Building Bazley's bound for ¹A₁′, ³E′ and ¹E′ in He₄⁶⁺ (centred triangle, R = 2 bohr)

Two electrons move in the continuum around fixed nuclei: He(2), He(3) and He(4) form an equilateral triangle, at a distance R from He(1) at its centre, where R = 2. In atomic units Ĥ = h₁ + h₂ + 1/r₁₂, with h = −∇²/2 − 2/r_He(1) − 2/r_He(2) − 2/r_He(3) − 2/r_He(4). Energies omit the nuclear repulsion, 3·4/2 + 3·4/3.464 ≈ 9.464. The point group is D3h, with He(1) at (0, 0, 0), He(2) at (2.00, 0, 0), He(3) at (−1.00, 1.73, 0) and He(4) at (−1.00, −1.73, 0). In each of the sectors ¹A₁′ (totally symmetric), ³E′ (transforming like x) and ¹E′, the levels are E₀ ≤ E₁ ≤ …, with each multiplet counted once. Which configurations carry the lower bound on E₀?

Bounds are rounded outwards (lower ones down, upper ones up). Gaps and percentages come from the printed numbers.

The states of h below −1.82 are counted by the eigenvalues above 1 of its Birman–Schwinger kernel. Expanding that in 1540 Sturmians, with a bound on the rest, shows that eigenvalue number 19 is at most 0.971, so there are only 18: 5×a₁′ + 4×e′ + 2×a₂″ + e″ + a₂′. Gaussian orbitals |i⟩ approximate those, and e′ + a₁′ more, marked °, allow for correlation. Bounds on their residuals prove h ≥ Σ eᵢ|i⟩⟨i| − 1.82(1 − P), where P projects on all 21. These are the main ones used below, with their radius about the centre of charge, their mean inverse distance from each kind of centre (which shows where they sit) and their e:

orbital | √⟨r²⟩ | ⟨1/r_He(1)⟩ | ⟨1/r_He(2)⟩ | e
1a₁′ | 0.971 | 1.88 | 0.53 | −5.043
1e′ | 2.01 | 0.55 | 0.86 | −4.200
2a₁′ | 2.01 | 0.80 | 0.85 | −4.017
2e′ | 1.9 | 0.69 | 0.52 | −2.834
3a₁′ | 2.2 | 0.71 | 0.46 | −2.465
3e′ | 2.6 | 0.55 | 0.45 | −2.215
5a₁′ | 3.3 | 0.47 | 0.38 | −1.971
5e′° | 2.4 | 0.68 | 0.61 | −1.368
6a₁′° | 2.3 | 1.47 | 0.59 | −1.104

Without repulsion a configuration has its bare energy, the sum of its e. A state with an electron outside P is only known to lie above −5.043 − 1.82 = −6.863, a ceiling on every bound from these orbitals. Bazley's projection restores part of the repulsion: by Cauchy–Schwarz, 1/r₁₂ is at least the operator that is (Q r₁₂ Q)⁻¹ on a set Q of configurations and 0 elsewhere, so that replacement lowers every level. A bound is set either by an eigenvalue of the matrix inside Q or by something left outside. Q starts from the lowest configuration. Each later step adds the lowest one outside if that holds the bound down, and otherwise the one that gains most at that step. The first few give a certificate: with their bare energies D on a diagonal and a rounded matrix M ≥ Q r₁₂ Q, completing squares in D + M⁻¹ − x leaves as many negative ones as there are eigenvalues below x. That is done with the exact M⁻¹ and shown rounded, without terms under 0.0005, and rounding M and x can leave it a little below the table's row for the same configurations. The conclusions use each table's last row, and not these short certificates.

¹A₁′ has 6·7/2 (a₁′⊗a₁′) + 5·6/2 (e′⊗e′) + 2·3/2 (a₂″⊗a₂″) + 1·2/2 (e″⊗e″) + 1·2/2 (a₂′⊗a₂′) = 41 configurations. From above, 128 correlated Gaussians give −9.1391, which leaves 0.9469 to recover from bare (1a₁′)².

added to Q | its bare energy | bound set by | E₀ ≥ | recovered
(1a₁′)² | −5.043 − 5.043 = −10.086 | Q's matrix | −9.264 | 86.8%
1a₁′ 2a₁′ | −5.043 − 4.017 = −9.060 | Q's matrix | −9.244 | 88.9%
1a₁′ 3a₁′ | −5.043 − 2.465 = −7.508 | Q's matrix | −9.233 | 90.1%
1a₁′ 6a₁′° | −5.043 − 1.104 = −6.147 | Q's matrix | −9.228 | 90.6%
(1e′)² | −4.200 − 4.200 = −8.400 | Q's matrix | −9.222 | 91.2%
(2a₁′)² | −4.017 − 4.017 = −8.034 | Q's matrix | −9.219 | 91.6%
1a₁′ 5a₁′ | −5.043 − 1.971 = −7.014 | Q's matrix | −9.216 | 91.9%
all 41 |  | Q's matrix | −9.193 | 94.3%

For the first three, with x = −9.234:

rows of M | rows of M⁻¹, to four decimals | diagonal of D + M⁻¹ − x
1.217  −0.464  −0.209 | 0.9228  0.2198  0.1010 | 0.0708
−0.464  2.017  −0.149 | 0.2198  0.5506  0.0573 | 0.7246
−0.209  −0.149  2.233 | 0.1010  0.0573  0.4611 | 2.1871

The quadratic form is about 2.187(v₃ + 0.046v₁ + 0.026v₂)² + 0.723(v₂ + 0.300v₁)² + 0.0010v₁². Outside Q nothing is below (1e′)² at −8.400, so E₀ ≥ −9.234, against the table's −9.233.

³E′ has 6·5 (a₁′⊗e′) + 5·4/2 (e′⊗e′) + 5·1 (e′⊗a₂′) + 2·1 (a₂″⊗e″) = 47 configurations. From above, 128 correlated Gaussians give −8.7574, which leaves 0.4856 to recover from bare 1a₁′ 1e′.

added to Q | its bare energy | bound set by | E₀ ≥ | recovered
1a₁′ 1e′ | −5.043 − 4.200 = −9.243 | Q's matrix | −8.797 | 91.8%
1e′ 2a₁′ | −4.200 − 4.017 = −8.217 | Q's matrix | −8.789 | 93.5%
1a₁′ 3e′ | −5.043 − 2.215 = −7.258 | Q's matrix | −8.784 | 94.5%
1e′ 2e′ | −4.200 − 2.834 = −7.034 | Q's matrix | −8.781 | 95.1%
2a₁′ 3e′ | −4.017 − 2.215 = −6.232 | Q's matrix | −8.779 | 95.6%
2a₁′ 2e′ | −4.017 − 2.834 = −6.851 | Q's matrix | −8.776 | 96.2%
1a₁′ 2e′ | −5.043 − 2.834 = −7.877 | Q's matrix | −8.775 | 96.4%
all 47 |  | Q's matrix | −8.770 | 97.4%

For the first three, with x = −8.787:

rows of M | rows of M⁻¹, to four decimals | diagonal of D + M⁻¹ − x
2.25  −0.44  −0.27 | 0.4622  0.0621  0.0471 | 0.0062
−0.44  3.23  0.06 | 0.0621  0.3181  −0.0009 | 0.8881
−0.27  0.06  2.57 | 0.0471  −0.0009  0.3941 | 1.9231

The quadratic form is about 1.923(v₃ + 0.024v₁)² + 0.888(v₂ + 0.070v₁)² + 0.0007v₁². Outside Q nothing is below 1a₁′ 2e′ at −7.877, so E₀ ≥ −8.787, against the table's −8.784.

¹E′ has 6·5 (a₁′⊗e′) + 5·6/2 (e′⊗e′) + 5·1 (e′⊗a₂′) + 2·1 (a₂″⊗e″) + 1·2/2 (e″⊗e″) = 53 configurations. From above, 128 correlated Gaussians give −8.6838, which leaves 0.5592 to recover from bare 1a₁′ 1e′.

added to Q | its bare energy | bound set by | E₀ ≥ | recovered
1a₁′ 1e′ | −5.043 − 4.200 = −9.243 | Q's matrix | −8.739 | 90.1%
1a₁′ 3e′ | −5.043 − 2.215 = −7.258 | Q's matrix | −8.730 | 91.7%
1a₁′ 2e′ | −5.043 − 2.834 = −7.877 | Q's matrix | −8.721 | 93.3%
(1e′)² | −4.200 − 4.200 = −8.400 | Q's matrix | −8.713 | 94.8%
1e′ 2a₁′ | −4.200 − 4.017 = −8.217 | Q's matrix | −8.712 | 95.0%
1a₁′ 5e′° | −5.043 − 1.368 = −6.411 | Q's matrix | −8.710 | 95.3%
1e′ 3a₁′ | −4.200 − 2.465 = −6.665 | Q's matrix | −8.709 | 95.5%
all 53 |  | Q's matrix | −8.705 | 96.2%

For the first three, with x = −8.722:

rows of M | rows of M⁻¹, to four decimals | diagonal of D + M⁻¹ − x
1.985  −0.349  −0.283 | 0.5314  0.0831  0.0910 | 0.0104
−0.349  2.521  −0.263 | 0.0831  0.4155  0.0702 | 1.8795
−0.283  −0.263  1.892 | 0.0910  0.0702  0.5519 | 1.3969

The quadratic form is about 1.879(v₂ + 0.044v₁ + 0.037v₃)² + 1.394(v₃ + 0.063v₁)² + 0.0011v₁². Outside Q nothing is below (1e′)² at −8.400, so E₀ ≥ −8.722, against the table's −8.721.

Taking out of the full Q every configuration with an orbital of one symmetry lowers the bounds by:

orbitals | ¹A₁′ | ³E′ | ¹E′
a₁′ | 0.893 (to bare (1a₁′)²) | 0.473 (to bare 1a₁′ 1e′) | 0.538 (to bare 1a₁′ 1e′)
e′ | 0.022 | 0.473 (to bare 1a₁′ 1e′) | 0.538 (to bare 1a₁′ 1e′)
a₂″ | 0.004 | under 0.001 | 0.001
e″ | under 0.001 | under 0.001 | 0.001
a₂′ | under 0.001 | under 0.001 | under 0.001

The full bounds took 22 s. In the vector that attains each (uncertified), the slack comes from the projected repulsion and from replacing h by e. Those two parts reach from the unrounded bound up to that vector's own true energy, and so need not add up to the gap to the Gaussians' upper bound. That gap is also given relative to the ionization energy (the ion's ground energy, from a separate trial function, less this level's upper bound: −5.041 + 9.139 = 4.098 for ¹A₁′, −5.041 + 8.757 = 3.716 for ³E′, −5.041 + 8.683 = 3.642 for ¹E′).

sector | leading weights | true − projected repulsion | ⟨h₁ + h₂⟩ − bare | gap
¹A₁′ | (1a₁′)² 0.888, 1a₁′ 2a₁′ 0.103, (1e′)² 0.0044 | 0.8334 − 0.7669 = 0.0665 | 0.0040 | 0.0539 (1.3%)
³E′ | 1a₁′ 1e′ 0.990, 1e′ 2a₁′ 0.0068, 1a₁′ 2e′ 0.00084 | 0.4715 − 0.4613 = 0.0102 | 0.0031 | 0.0126 (0.34%)
¹E′ | 1a₁′ 1e′ 0.973, (1e′)² 0.017, 1a₁′ 2e′ 0.0041 | 0.5338 − 0.5110 = 0.0228 | 0.0032 | 0.0212 (0.58%)